A ground-state mean from energy bounds: the XY model in a field on an infinite chain

Each site has a spin ½ with Pauli matrices X, Y, Z, and a string is a product of these. H is the sum of h over all shifts of the site numbers. Its ground-state energy is e₀ for each copy of h. Enclose ⟨O⟩ in any ground state that those shifts leave unchanged, for
  (a) h = −X₁X₂ − Y₁Y₂ − 5Z₁
    O = Y₁Y₂
  (b) h = −2X₁X₂ − Y₁Y₂ − 2X₁
    O = X₁
  (c) h = −2X₁X₂ − 2Y₁Y₂ − 3X₁
    O = Y₁Y₂
  (d) h = X₁X₂ − Y₁Y₂ − 2Z₁
    O = Z₁

Bounds are rounded outwards (lower ones down, upper ones up). Percentages come from the rounded numbers as printed.

(a) For an upper bound, take the state with Z₁ = Z₂ = 1, repeated every two sites. Only products of the fixed strings have nonzero means, so ⟨X₁X₂⟩ = ⟨Y₁Y₂⟩ = ⟨X₂X₃⟩ = ⟨Y₂Y₃⟩ = 0. The terms of h and of its shift by 1 give e₀ ≤ [−5 − 5]/2 = −5.

From here on, consider only states that H's shifts leave unchanged, so that a string and its shifts have the same mean. If K = h + λO has ⟨K⟩ ≥ L in every such state, then in a ground state λ⟨O⟩ is at least L minus the trial energy.

For λ = 3/2, K = −X₁X₂ + (1/2)Y₁Y₂ − 5Z₁. On any set of mutually anticommuting strings P, Σ⟨P⟩² ≤ 1, because the operator Σ⟨P⟩P has the mean Σ⟨P⟩² and squares to that same number. These inequalities can be added with weights. The weighted sets
  1 × {Y₁Y₂, X₂X₃, Z₂}
add up to ⟨X₁X₂⟩² + ⟨Y₁Y₂⟩² + ⟨Z₁⟩² ≤ 1. By Cauchy–Schwarz, with each squared coupling divided by its coefficient in that sum,
  ⟨K⟩² ≤ 1·(1 + (1/4)/1 + 25) = 105/4,
so ⟨O⟩ ≥ (−√(105/4) + 5)/(3/2) ≥ −0.083.

For λ = −3/2, K = −X₁X₂ − (5/2)Y₁Y₂ − 5Z₁. The weighted sets
  1 × {Y₁Y₂, X₂X₃, Z₂}
add up to ⟨X₁X₂⟩² + ⟨Y₁Y₂⟩² + ⟨Z₁⟩² ≤ 1. By Cauchy–Schwarz,
  ⟨K⟩² ≤ 1·(1 + (25/4)/1 + 25) = 129/4,
so ⟨O⟩ ≤ (√(129/4) − 5)/(3/2) ≤ 0.453.

Hence −0.083 ≤ ⟨O⟩ ≤ 0.453, which is 27% of [−1, 1]. Numerically (uncertified, on a ring of 12 sites) ⟨O⟩ ≈ 0.000.

(b) For an upper bound, take the state (unnormalized, with Z = 1 on ↑), repeated every two sites:
  6|↑↑⟩ + 7|↑↓⟩ + 7|↓↑⟩ + 6|↓↓⟩ on sites 1 and 2, with ⟨X₁⟩ = ⟨X₂⟩ = 84/85, ⟨Y₁⟩ = ⟨Y₂⟩ = 0, ⟨X₁X₂⟩ = 1, ⟨Y₁Y₂⟩ = 13/85
A term's mean is the product of its parts' means in the blocks. The terms of h and of its shift by 1 give e₀ ≤ [−2 − 13/85 − 2·(84/85) − 2·(84/85)·(84/85) − 2·(84/85)]/2 ≤ −4.0295.

For λ = 2, K = −2X₁X₂ − Y₁Y₂. The weighted sets
  1 × {Y₁Y₂, X₂X₃}
add up to ⟨X₁X₂⟩² + ⟨Y₁Y₂⟩² ≤ 1. By Cauchy–Schwarz,
  ⟨K⟩² ≤ 1·(4 + 1) = 5,
so ⟨O⟩ ≥ (−√5 + 4.0295)/2 ≥ 0.896.

From above we keep the trivial ⟨O⟩ ≤ 1.

Hence 0.896 ≤ ⟨O⟩ ≤ 1.000, which is 5.2% of [−1, 1]. Numerically ⟨O⟩ ≈ 0.984.

(c) For an upper bound, start from the state with X₁ = X₂ = 1, repeated every two sites. With c = cos θ and s = sin θ, U = exp(iθG/2) has U†PU = cP + i·sPG if P anticommutes with G. Apply U, with all its repeats, in turn for
  G = Y₂Z₃, c₁ = 40/41, s₁ = −9/41
  G = Z₁Y₂, c₂ = 40/41, s₂ = −9/41
Only products of the fixed strings have nonzero means in the starting state, so ⟨X₁X₂⟩ = c₁² = 1600/1681, ⟨Y₁Y₂⟩ = −c₁s₂ = 360/1681, ⟨X₁⟩ = ⟨X₂⟩ = c₁c₂ = 1600/1681, ⟨X₂X₃⟩ = c₂² = 1600/1681, ⟨Y₂Y₃⟩ = −s₁c₂ = 360/1681. The terms of h and of its shift by 1 give e₀ ≤ [−2·(1600/1681) − 2·(360/1681) − 3·(1600/1681) − 2·(1600/1681) − 2·(360/1681) − 3·(1600/1681)]/2 = −8720/1681 ≤ −5.1873.

For λ = 3/2, K = −2X₁X₂ − (1/2)Y₁Y₂ − 3X₁. The weighted sets
  3 × {Y₁Y₂, X₁}
  2 × {Y₁Y₂, X₂X₃}
add up to 2⟨X₁X₂⟩² + 5⟨Y₁Y₂⟩² + 3⟨X₁⟩² ≤ 5. By Cauchy–Schwarz,
  ⟨K⟩² ≤ 5·(4/2 + (1/4)/5 + 9/3) = 101/4,
so ⟨O⟩ ≥ (−√(101/4) + 5.1873)/(3/2) ≥ 0.108.

For λ = −2, K = −2X₁X₂ − 4Y₁Y₂ − 3X₁. The weighted sets
  3 × {Y₁Y₂, X₁}
  2 × {Y₁Y₂, X₂X₃}
add up to 2⟨X₁X₂⟩² + 5⟨Y₁Y₂⟩² + 3⟨X₁⟩² ≤ 5. By Cauchy–Schwarz,
  ⟨K⟩² ≤ 5·(4/2 + 16/5 + 9/3) = 41,
so ⟨O⟩ ≤ (√41 − 5.1873)/2 ≤ 0.608.

Hence 0.108 ≤ ⟨O⟩ ≤ 0.608, which is 25% of [−1, 1]. Numerically ⟨O⟩ ≈ 0.202.

(d) For an upper bound, start from the state with Z₁ = Z₂ = 1, repeated every two sites. Apply U, with all its repeats, in turn for
  G = Y₂X₃, c₁ = 15/17, s₁ = 8/17
  G = X₁Y₂, c₂ = 12/13, s₂ = 5/13
Then ⟨X₁X₂⟩ = −c₁s₂ = −75/221, ⟨Y₁Y₂⟩ = c₁s₂ = 75/221, ⟨Z₁⟩ = ⟨Z₂⟩ = c₁c₂ = 180/221, ⟨X₂X₃⟩ = −s₁c₂ = −96/221, ⟨Y₂Y₃⟩ = s₁c₂ = 96/221. The terms of h and of its shift by 1 give e₀ ≤ [−75/221 − 75/221 − 2·(180/221) − 96/221 − 96/221 − 2·(180/221)]/2 = −531/221 ≤ −2.4027.

For λ = 1/2, K = X₁X₂ − Y₁Y₂ − (3/2)Z₁. The weighted sets
  1 × {Y₁Y₂, X₂X₃, Z₂}
add up to ⟨X₁X₂⟩² + ⟨Y₁Y₂⟩² + ⟨Z₁⟩² ≤ 1. By Cauchy–Schwarz,
  ⟨K⟩² ≤ 1·(1 + 1 + (9/4)/1) = 17/4,
so ⟨O⟩ ≥ (−√(17/4) + 2.4027)/(1/2) ≥ 0.682.

For λ = −1, K = X₁X₂ − Y₁Y₂ − 3Z₁. The weighted sets
  1 × {Y₁Y₂, X₂X₃, Z₂}
add up to ⟨X₁X₂⟩² + ⟨Y₁Y₂⟩² + ⟨Z₁⟩² ≤ 1. By Cauchy–Schwarz,
  ⟨K⟩² ≤ 1·(1 + 1 + 9) = 11,
so ⟨O⟩ ≤ (√11 − 2.4027) ≤ 0.914.

Hence 0.682 ≤ ⟨O⟩ ≤ 0.914, which is 12% of [−1, 1]. Numerically ⟨O⟩ ≈ 0.835.